Four bosons in a tilted lattice of three wells, in one dimension

Four bosons (ħ = m = 1) move in the continuum between hard walls at x = ±6, in the potential v(x) = −0.25 cos(πx/2) + 0.2x. They have the Rydberg-dressed repulsion w(r) = 2/[1 + (r/2)⁶]. E is the lowest level, and E′ the second level.

Bounds, including those on one-particle levels, are rounded outwards (lower ones down, upper ones up). Gaps come from the printed numbers.

The lowest one-particle levels are:
orbital | free wavenumber | energy to first order in v | certified at least
1 | (1/12)π | 0.034 + 0 | −0.671
2 | (1/6)π | 0.137 + 0 | −0.059
3 | (1/4)π | 0.308 − 0.125 | 0.251
4 | (1/3)π | 0.548 + 0 | 0.689
5 | (5/12)π | 0.857 + 0 | 0.912
6 | (1/2)π | 1.234 + 0 | 1.309
Dropping w gives E ≥ −4 × 0.671 = −2.684.

A preliminary trial state gives E ≤ 1.81. Bazley's inequality w ≥ P[P(w + c)⁻¹P]⁻¹P − c holds for any projection P and shift c > 0. If P keeps the orbital products with energy under the cutoff 1.81 + 6c, all others stay at or above 1.81, and a finite matrix gives the bound. Projected singly, the pairs in the orbitals (1,1,1,1), even or odd under exchange, would trade means for harmonic means:
pair | number | ⟨w⟩ | 1/⟨1/(w + 0.2)⟩ − 0.2
(1,1) even | 6 | 1.804 | 1.543
First order is about −2.684 + 6 × 1.804 ≈ 8.140. The cutoff 3.01 keeps 175 states and gives 1.705. The best trial state's main configurations in the first eight orbitals have these uncertified weights.
orbitals | energy | in that matrix's lowest state | in the best trial state
(1,1,2,5) | −2 × 0.671 − 0.059 + 0.912 = −0.489 | 0.2575 | 0.2714
(1,1,2,4) | −2 × 0.671 − 0.059 + 0.689 = −0.712 | 0.1937 | 0.2013
(1,1,3,5) | −2 × 0.671 + 0.251 + 0.912 = −0.179 | 0.1686 | 0.1741
(1,1,3,4) | −2 × 0.671 + 0.251 + 0.689 = −0.402 | 0.1083 | 0.1114
(1,1,2,6) | −2 × 0.671 − 0.059 + 1.309 = −0.092 | 0.0360 | 0.0395
(1,1,3,6) | −2 × 0.671 + 0.251 + 1.309 = 0.218 | 0.0345 | 0.0369
(1,1,2,3) | −2 × 0.671 − 0.059 + 0.251 = −1.150 | 0.0176 | 0.0182
all others | – | 0.1838 | 0.1472

Rayleigh–Ritz gives upper bounds, and gaps are relative to w's effect, 4.45.
c | cutoff | states | lower | upper | gap | time
0.2 | 3.01 | 175 | 1.705 | 1.777 | 1.6% | 90 ms
0.7 | 6.01 | 545 | 1.7557 | 1.7641 | 0.19% | 0.23 s
1.5 | 10.81 | 1592 | 1.76126 | 1.76223 | 0.022% | 1.9 s
At the fixed cutoff 6.01, c = 0.035 gives 1.7408, c = 0.35 gives 1.7524, c = 0.7 gives 1.7557 and c = 0.77 gives only the omitted states' 6.01 − 6 × 0.77 = 1.39. Altogether 1.76126 ≤ E ≤ 1.76223.

The same method encloses the other states.
state | bound without w | main orbitals and weight | lower | upper | minus E
second level | −2.072 | (1,2,2,5), 21% | 2.2506 | 2.2535 | [0.48837, 0.49224]
third level | −1.762 | (1,1,2,6), 12% | 2.4300 | 2.4331 | [0.66777, 0.67184]

Other repulsions give:
w | E | E′ − E
0.2/[1 + (r/2)⁶] | [−1.63351, −1.63321] | [0.28131, 0.28187]
0.5/[1 + (r/2)⁶] | [−0.54207, −0.54128] | [0.32717, 0.32863]
1/[1 + (r/2)⁶] | [0.6053, 0.6067] | [0.1643, 0.1671]
3/[1 + (r/2)⁶] | [2.669, 2.702] | [0.387, 0.444]